Lower bounds from spin-reflection positivity for [3]dendralene in the Pariser–Parr–Pople model

The molecule is C₆H₈, with the SMILES C=CC(=C)C=C. Its six carbons, numbered in that order, have one π orbital each, and the five bonds are 1–2–3–4, 5–6 and 3–5. The Hamiltonian is H = −Σ tᵢⱼhᵢⱼ + U Σ nᵢ↑nᵢ↓ + Σ Vᵢⱼ(nᵢ − 1)(nⱼ − 1), where hᵢⱼ = Σσ (c†ᵢσ cⱼσ + h.c.) hops along a bond. The hopping tᵢⱼ is 2.2 eV on 2–3 and 3–5, and 2.6 eV on the other bonds, with U = 11.26 eV. The geometry is idealized as flat, with bonds of 1.4 Å and 120° angles; 1–2–3–5 and 2–3–5–6 are trans. The last sum has each pair of atoms once. At r Å apart, Vᵢⱼ is Ohno's form U/√(1 + (Ur/14.4)²) rounded to 0.01 eV, which at the shortest distances gives 7.59 eV at 1.40 Å, 5.25 eV at 2.425 Å and 4.68 eV at 2.80 Å.

E(M) is the lowest energy of this finite lattice model with six π electrons and Sᶻ = M, that is, with total spin at least M. We certify these energies and the spin gap.

Bounds are rounded outwards (lower ones down, upper ones up), unless marked ≈. Differences and percentages come from the printed numbers, and errors marked < are rounded up.

Atoms 1, 3 and 6 form one sublattice, against three in the other, and we start from half the difference, M = 0. Exchange particles and holes for the down spins, with a sign on one sublattice. A state becomes a 20×20 matrix W, indexed by the occupations a of three up electrons and b of three down holes. H acts as L(W) = TW + WT + D∘W, where T is the spinless hopping, ∘ multiplies entries, and D(a, b) = ½Σᵢⱼ Vᵢⱼ(aᵢ − bᵢ)(aⱼ − bⱼ) with Vᵢᵢ = 11.26 eV. Moving one electron from atom 1 to 2 costs D = 11.26 − 7.59 = 3.67 eV. The matrix V has no eigenvalue below 2.02 eV, so the cross term −a·Vb is minus a Gram matrix.

Replacing a Hermitian W by |W| can't raise that term and changes no other, so some lowest state has W₀ ⪰ 0 (Lieb). If W ≻ 0 and L(W) ⪰ eW, then E(0) tr(W₀W) = tr(W₀L(W)) ≥ e tr(W₀W). This matrix form of Barta's bound needs only 20×20 factorizations for 400 amplitudes. The Hückel levels are ±4.585, ±2.600 and ±1.474 eV. W = 1 has L(W) = 2T, so the lowest three give e ≈ 2×(−8.659) = −17.318 eV. The best determinant found gives −11.48197 eV and a converged Lanczos vector −12.42408 eV. Errors below are measured from the latter, as shares of the correlation energy between the two, 0.94211 eV.

The matrix exp(−βT) is a projected spin-density-wave state, and multiplying its entries by exp(−gD), a Jastrow factor, keeps it positive (β and g are in 1/eV). With tr W² = 1 and δ = 10⁻⁷ added to the diagonal, the largest e and the Rayleigh quotient bracket E(0) (a dash is below −100):

β | g = 0 | g = 0.02 | g = 0.05 | g = 0.07 | g = 0.1
0.3 | [−15.9, −11.2] | [−13.5, −11.1] | [−13.28, −10.7] | [−13.5, −10.4] | [−13.8, −9.9]
0.5 | [–, −11.91] | [−39, −12.07] | [−14.3, −12.13] | [−12.78, −12.06] | [−13.13, −11.83]
0.7 | [–, −11.76] | [−72, −12.05] | [−25, −12.30] | [−14.0, −12.355] | [−13.13, −12.28]
1.5 | [–, −11.44] | [–, −11.81] | [−42, −12.18] | [−28, −12.32] | [−17.4, −12.366]
3 | [–, −11.4] | [–, −11.79] | [−66, −12.17] | [−55, −12.30] | [−43, −12.359]
10 | [–, −11.4] | [–, −11.79] | [−86, −12.17] | [−63, −12.30] | [−45, −12.359]

The best lower bound here, at β = 0.5 and g = 0.07, errs by 38%, and the best upper bound, at β = 1.5 and g = 0.1, by 6.2%. The latter state's own lower bound is worse than that of W = 1. Lanczos vectors grown from W = 1 needn't be positive, so δ is tuned for their lower bounds.

steps | least eigenvalue of W | δ | E(0) ≥ | error | E(0) ≤ | error
4 | −0.02 | 0.1 | −13.05 | 66% | −11.559 | 92%
8 | 10⁻⁴ | 0.01 | −12.58 | 17% | −12.4222 | 0.20%
12 | 4×10⁻⁴ | 0.001 | −12.4304 | 0.67% | −12.42408 | <0.002%

After 33 Lanczos steps, W's eigenvalues begin 0.957, 0.184, 0.151, 0.151 and 0.033. With δ = 10⁻⁷ it proves −12.42410 ≤ E(0) ≤ −12.42408 eV, in 0.01 s. Other sectors go the same way.

M | size of W | free electrons | E(M) ≥ | E(M) ≤ | E(M) − E(M − 1)
0 | 20 | −17.318 | −12.4241 | −12.4240 | –
1 | 15 | −14.370 | −9.9821 | −9.9820 | [2.4419, 2.4421]
2 | 6 | −9.170 | −6.3313 | −6.3312 | [3.6507, 3.6509]
3 | 1 | 0.000 | 0.0000 | 0.0000 | [6.3312, 6.3313]

So the ground state is a singlet, and the lowest state of higher spin is 2.4419 to 2.4421 eV above it, against 2.948 eV for free electrons.